Frustrating spins 1/2 on a 10-site fragment of the face-centred cubic lattice

All 10 sites have spin s = 1/2. H = Σ J Sᵢ·Sⱼ over 15 bonds:
J = 1 on 1–2, 1–5, 2–3, 2–4, 3–5, 4–6, 5–7, 6–8, 6–10, 7–9, 8–9, 9–10
J = x on 2–5, 5–6, 6–9
As x rises from 0, bound the first point x* at which the ground state's total spin changes.

Bounds are rounded outwards (lower ones down, upper ones up), and the intercepts and slopes of the states' lines are rounded up. Percentages come from the printed bounds.

Write H = A + xB. For x ≤ 0, Lieb–Mattis applies to the sublattices {1,3,4,7,8,10} and {2,5,6,9}, of spins 6×1/2 = 3 and 4×1/2 = 2, so S = 1. Let E be the lowest energy with S = 1, and F that of the other 5 sectors. Certified diagonalization (<0.1 s) gives, at x = 0:
S | multiplets | energy ≥ | slope ⟨B⟩ ≤
0 | 42 | −4.246 | 0.350
1 | 90 | −4.807 | 0.540
2 | 75 | −3.564 | 0.562
3 | 35 | −1.809 | 0.641
4 | 9 | 0.499 | 0.751
The one sector left out has energy ≥ 2.999.

Split B into solvable pieces, with S(…) summing spins:
  0.5 S₅·S(2,6) ≥ −0.5×(1/2)×(1 + 1) = −0.5; likewise S₆·S(5,9)
  0.5 S₂·S₅ ≥ −0.5×(1/2)×(1/2 + 1) = −0.375; likewise S₆·S₉
Pairs in several pieces get their full J: 2×0.5 = 1 on 2–5, 5–6 (and pairs equivalent by symmetry). So B ≥ −2×0.5 − 2×0.375 = −1.75. By Weyl, F ≥ −4.246 − 1.75x while E's state at x = 0 gives E ≤ −4.806 + 0.54x, so x* ≥ 0.56/2.29 ≥ 0.244.

E and F are concave, so they lie above their chords and below their states' lines ⟨A⟩ + x⟨B⟩. The spin holds while one of E's lines is under F's chords, and has changed once one of F's lines is under E's chords. A coarse scan first finds the spin changed at x = 1.5, so start there.
x = 1.5: E ≥ −4.411 with line −3.911 − 0.332x, and F ≥ −4.416 (S = 0) with line −3.318 − 0.731x.
  −4.806 + 0.54x minus F's chord is −0.56 at 0 and 0.42 at 1.5, so x* ≥ 1.5×0.56/0.98 ≥ 0.85.
  −3.318 − 0.731x minus E's chord is 1.489 at 0 and −0.0035 at 1.5, so x* ≤ 1.5×1.489/1.4925 ≤ 1.50.
x = 1: E ≥ −4.399 with line −4.595 + 0.197x, and F ≥ −4.156 (S = 0) with line −3.869 − 0.286x.
  [0, 1] is safe: at worst, at 1, −4.398 < −4.156.
  −3.911 − 0.332x minus F's chord is −0.087 at 1 and 0.007 at 1.5, so x* ≥ 1 + 0.5×0.087/0.094 ≥ 1.462.
  −3.318 − 0.731x minus E's chord is 0.35 at 1 and −0.0035 at 1.5, so x* ≤ 1 + 0.5×0.35/0.3535 ≤ 1.496.
x = 1.48: E ≥ −4.405 with line −3.966 − 0.295x, and F ≥ −4.402 (S = 0) with line −3.34 − 0.716x.
  [1, 1.48] is safe: at worst, at 1.48, −4.4026 < −4.4020.
  −3.966 − 0.295x minus F's chord is −0.0006 at 1.48 and 0.0075 at 1.5, so x* ≥ 1.48 + 0.02×0.0006/0.0081 ≥ 1.481.
  −3.318 − 0.731x minus E's chord is 0.00512 at 1.48 and −0.0035 at 1.5, so x* ≤ 1.48 + 0.02×0.00512/0.00862 ≤ 1.492.
x = 1.485: E ≥ −4.4056 with line −3.953 − 0.3047x, and F ≥ −4.4049 (S = 0) with line −3.3347 − 0.7205x.
  [1.48, 1.485] is safe: at worst, at 1.485, −4.4054 < −4.4049.
  −3.953 − 0.3047x minus F's chord is −0.0005795 at 1.485 and 0.00595 at 1.5, so x* ≥ 1.485 + 0.015×0.0005795/0.0065295 ≥ 1.4863.
  −3.3347 − 0.7205x minus E's chord is 0.0009575 at 1.485 and −0.00445 at 1.5, so x* ≤ 1.485 + 0.015×0.0009575/0.0054075 ≤ 1.4877.

So 1.4863 ≤ x* ≤ 1.4877. The width is 0.094% of the lower end, and Weyl's bound reached 16% of that end. To first order in x, S = 0 would cross at (−4.246 + 4.807)/(0.54 − 0.35) ≈ 2.95. Classical spins start to cant near 0.500. Further diagonalization finds a ground state with S = 0 at x = 1.5, 2, 3, 5 and 10.